Borromean windows of AABB and its parts, in Yukawa wells

Particles move in the three-dimensional continuum at zero total momentum, with H = Σkᵢpᵢ² + gΣxᵢⱼ v(rᵢⱼ), p = −i∇ and v(r) = −exp(−r)/r. Here k = ħ²/2m is 1 for A and 1/3 for B, and x is 0 for AA, 1 for AB and 0 for BB. Like particles are bosons. For AAB, ABB and AABB, numbered as written, bound the critical g above which H has negative spectrum. Which can be bound while none of their parts is?

Bounds are rounded outwards (lower ones down, upper ones up), which can only narrow a proved window. The table's ratios come from the printed bounds, and are also rounded outwards.

Counting nodes at zero energy shows that p² + gv first binds at g₀ ∈ [1.6798, 1.6799]. So a pair binds at g₀(kᵢ + kⱼ)/x, which is in [2.239, 2.240] for AB.
If the kinetic energy T is at least Σaᵢⱼpᵢⱼ², with each pᵢⱼ conjugate to rᵢⱼ, then H ≥ 0 for g ≤ g₀ min(a/x). The naive shares (kᵢ + kⱼ)/(number of bodies − 1) drop each pair's overall motion, and Hall and Post's (kᵢ + kⱼ)(mᵢ + mⱼ)/Σm do not. Better still, take a simplex with squared edges Dᵢⱼ, put (Dⱼₗ − Dᵢₗ)/2Dᵢⱼ of each spectator's pₗ into pᵢⱼ, match T whenever pᵢ = −pⱼ and the rest vanish, and tune D until a is nearly proportional to x. Shares and their equations are exact rationals, used unrounded, and decimals of a/x are rounded down. In the other direction, a trial state has negative energy above g = ⟨T⟩/⟨−Σxv⟩.

AAB. For AB, the naive a/x = 2/3 gives 1.119, and Hall and Post's 16/15 gives 1.791. Edges D₁₂ = 61 and D₁₃ = 35 give p₁₂ = (p₁ − p₂)/2 and p₁₃ = (p₁ − p₃)/2 − (13/35)p₂. Matching needs
a₁₂ + 1.5188 a₁₃ ≈ 2
(1/4) a₁₂ + 1.0165 a₁₃ ≈ 1.333
so T ≈ 0.01260 p₁₂² + 1.309 (p₁₃² + p₂₃²). Now a/x ≥ 1.308, and nothing binds up to 2.197. A Gaussian with ⟨r²⟩ ≈ (7.07, 4.05) has ⟨T⟩ ≤ 1.459 and ⟨Σxv⟩ ≤ −0.4102, so its energy is negative from g = 3.557.

ABB. For AB, the naive a/x = 2/3 gives 1.119, and Hall and Post's 16/21 gives 1.279. Edges D₁₂ = 21 and D₂₃ = 23 give p₁₂ = (p₁ − p₂)/2 + (1/21)p₃ and p₂₃ = (p₂ − p₃)/2. Matching needs
1.2046 a₁₂ + (1/4) a₂₃ ≈ 1.333
0.5998 a₁₂ + a₂₃ ≈ 0.6667
so T ≈ 1.106 (p₁₂² + p₁₃²) + 0.003225 p₂₃². Now a/x ≥ 1.106, and nothing binds up to 1.857. A Gaussian with ⟨r²⟩ ≈ (4.05, 4.44) has ⟨T⟩ ≤ 1.232 and ⟨Σxv⟩ ≤ −0.4102, so its energy is negative from g = 3.004.

AABB. For AB, the naive a/x = 4/9 gives 0.746, and Hall and Post's 2/3 gives 1.119. Edges D₁₂ = 120, D₁₃ = 82 and D₃₄ = 69 give p₁₂ = (p₁ − p₂)/2, p₁₃ = (p₁ − p₃)/2 − (19/82)p₂ − (13/164)p₄ and p₃₄ = (p₃ − p₄)/2. Matching needs
a₁₂ + 2.1416 a₁₃ ≈ 2
(1/4) a₁₂ + 1.4308 a₁₃ + (1/4) a₃₄ ≈ 1.333
0.7081 a₁₃ + a₃₄ ≈ 0.6667
so T ≈ 0.01253 p₁₂² + 0.9280 (p₁₃² + p₁₄² + p₂₃² + p₂₄²) + 0.009558 p₃₄². Now a/x ≥ 0.9280, and nothing binds up to 1.558. A Gaussian with ⟨r²⟩ ≈ (5.93, 4.05, 3.42) has ⟨T⟩ ≤ 2.075 and ⟨Σxv⟩ ≤ −0.8204, so its energy is negative from g = 2.530.

Sums of correlated Gaussians (their number and time in brackets) give upper bounds. A cluster also has negative spectrum once any part of it does, which gives the better upper bound 2.240 for AAB (from AB). The last column is the critical g relative to the g at which one of the cluster's pairs first binds, so it is at most 1.
cluster | critical g ≥ | ≤, small basis | ≤, large basis | ratio
AAB | 2.197 | 2.251 (8, 0.1 s) | 2.244 (32, 1 s) | [0.980, 1.000]
ABB | 1.857 | 2.148 (8, 0.1 s) | 2.125 (32, 1.2 s) | [0.829, 0.950]
AABB | 1.558 | 1.939 (10, 0.4 s) | 1.925 (48, 7.0 s) | [0.695, 0.860]
For AAB no window below the pair's 2.239 is proved. ABB is bound with no bound part for 2.125 < g ≤ 2.239. AABB has negative spectrum before any pair does, but ABB is only excluded up to 1.857, so which of them binds first is undecided.